Closed-form bounds for a benzenoid C₃₀H₁₈ hydrocarbon of seven rings in the Hubbard model

The molecule is C₃₀H₁₈, with the SMILES c1ccc2cc3cc4cc5cc6c(ccc7ccccc76)cc5cc4cc3cc2c1. Its 30 carbons, numbered in that order, have one π orbital each, and the 36 bonds are 1–2–…–21, 22–23–…–30, 1–30, 4–29, 6–27, 8–25, 10–23, 12–21, 13–22 and 16–21. The Hamiltonian is H = −t Σ hᵢⱼ + U Σ nᵢ↑nᵢ↓, where hᵢⱼ = Σσ (c†ᵢσ cⱼσ + h.c.) hops along a bond. Here t = 1 and U = 8, so energies are in units of t.

We bracket E₀, the lowest energy of this finite lattice model with 30 π electrons, from the bond graph and its spectrum. Working figures are rounded, while bounds come from interval arithmetic.

Bounds are rounded outwards (lower ones down, upper ones up), and working figures to the nearest. Gaps and percentages come from the printed bounds.

The graph is bipartite, with the 15 atoms 1, 3, 5, 7, 9, 11, 13, 15, 17, 19, 21, 23, 25, 27 and 29 on one sublattice and 15 on the other, so by Lieb's theorem the ground state has spin 0. Its adjacency matrix A has no zero eigenvalues, and the eigenvalues are ±x, where y = x² solves y¹⁵ − 36y¹⁴ + 576y¹³ − … − 169 = 0. So x = 2.53199, 2.42380, 2.23018, 1.97584, 1.71131, 1.52820, 1.46364, 1.36154, 1.26701, 1.12491, 1.05251, 0.88293, 0.71666, 0.51950 and 0.18705. Dropping the repulsion gives E₀ ≥ −2Σx ≥ −41.955.

Langer and Mattis's bound splits H − 60 by spin, into two copies of Tσ + 2Σsᵢ(nᵢσ − ½), where Tσ is one spin's hopping and sᵢ = 2nᵢ,−σ − 1 = ±1 is conserved. With s the diagonal matrix of those signs, each is at least −½tr√(A² + 4 − 2(As + sA)). Changing sign on one sublattice reverses only the last term, so by concavity it can be dropped:
E₀ ≥ 60 − tr√(A² + 4) ≈ 60 − 2(3.2266 + 3.1424 + 2.9956 + 2.8114 + 2.6322 + 2.5170 + 2.4784 + 2.4195 + 2.3676 + 2.2947 + 2.2600 + 2.1862 + 2.1245 + 2.0664 + 2.0087) = −15.0624, and the certified bound is E₀ ≥ −15.063.

Counting closed walks avoids the eigenvalues. From tr A² = 72, Jensen's inequality gives E₀ ≥ 60 − 30√(12/5 + 4) ≥ −15.895. The graph has 36 bonds, 54 two-bond paths, 79 three-bond paths, 12 three-armed stars and seven 6-cycles, so tr A⁴ = 2×36 + 4×54 = 288 and tr A⁶ = 2×36 + 12×54 + 6×79 + 12×12 + 12×7 = 1422. The Gauss rule with these moments of y = x² has nodes at the roots of 32y² − 203y + 180, 1.0657 and 5.2780, with weights 20.4973 and 9.5027. It can only overestimate √(y + 4), whose fourth derivative is negative, so E₀ ≥ −15.079, which recovers 98% of the 0.832 that Jensen lost.

For upper bounds, let the two spins fill the negative levels of −A with opposite staggered potentials ±Δ. At Δ = 3.7, with ω = √(x² + Δ²), each eigenvalue ±x contributes −x²/ω to the hopping energy and Δ/ω to the total staggered moment.

x | eigenvalues | ω | x²/ω | Δ/ω
2.53199 | 2 | 4.483 | 1.430 | 0.825
2.42380 | 2 | 4.423 | 1.328 | 0.837
2.23018 | 2 | 4.320 | 1.151 | 0.856
1.97584 | 2 | 4.195 | 0.931 | 0.882
1.71131 | 2 | 4.077 | 0.718 | 0.908
1.52820 | 2 | 4.003 | 0.583 | 0.924
1.46364 | 2 | 3.979 | 0.538 | 0.930
1.36154 | 2 | 3.943 | 0.470 | 0.938
1.26701 | 2 | 3.911 | 0.410 | 0.946
1.12491 | 2 | 3.867 | 0.327 | 0.957
1.05251 | 2 | 3.847 | 0.288 | 0.962
0.88293 | 2 | 3.804 | 0.205 | 0.973
0.71666 | 2 | 3.769 | 0.136 | 0.982
0.51950 | 2 | 3.736 | 0.072 | 0.990
0.18705 | 2 | 3.705 | 0.009 | 0.999

The hopping energy is −17.192, and the moment per atom is m = 0.9273. Each atom's double occupancy is (1 − mᵢ²)/4, and uneven moments only lower the total, so this spin-density wave's repulsion is at most 60(1 − m²) ≈ 8.407, and E₀ ≤ −8.785. A self-consistent unrestricted determinant reaches −8.796, with |n↑ − n↓| = 0.94 (1, 2, 3, 5, 7, 9, 11, 14, 15, 17, 18, 19, 20, 22, 24, 26, 28, 30) and 0.91 (4, 6, 8, 10, 12, 13, 16, 21, 23, 25, 27, 29) on the atoms in brackets.

A product of singlets puts the six-electron ground state on the hexagons {1, 2, 3, 4, 29, 30}, {6, 7, 8, 25, 26, 27}, {10, 11, 12, 13, 22, 23} and {16, 17, 18, 19, 20, 21} (at most −2.0481 each) and the two-electron one on 14–15 (4 − √20 = −0.4721), and leaves one electron on each of atoms 5, 9, 24 and 28. The other 11 bonds average to zero, so E₀ ≤ −8.664.

With the unrestricted determinant, −15.063 ≤ E₀ ≤ −8.796, a gap of 71% of that state's binding energy from separate atoms. The ground state is also a trial state at any other U′, with energy E₀ + (U′ − 8)D, where D = Σ⟨nᵢ↑nᵢ↓⟩. Langer and Mattis's bound is −26.324 at U′ = 3 and −5.317 at U′ = 26.5, so (−5.317 + 8.796)/18.5 ≤ D ≤ (−8.796 + 26.324)/5. The mean double occupancy D/30 therefore lies between 0.006 and 0.117.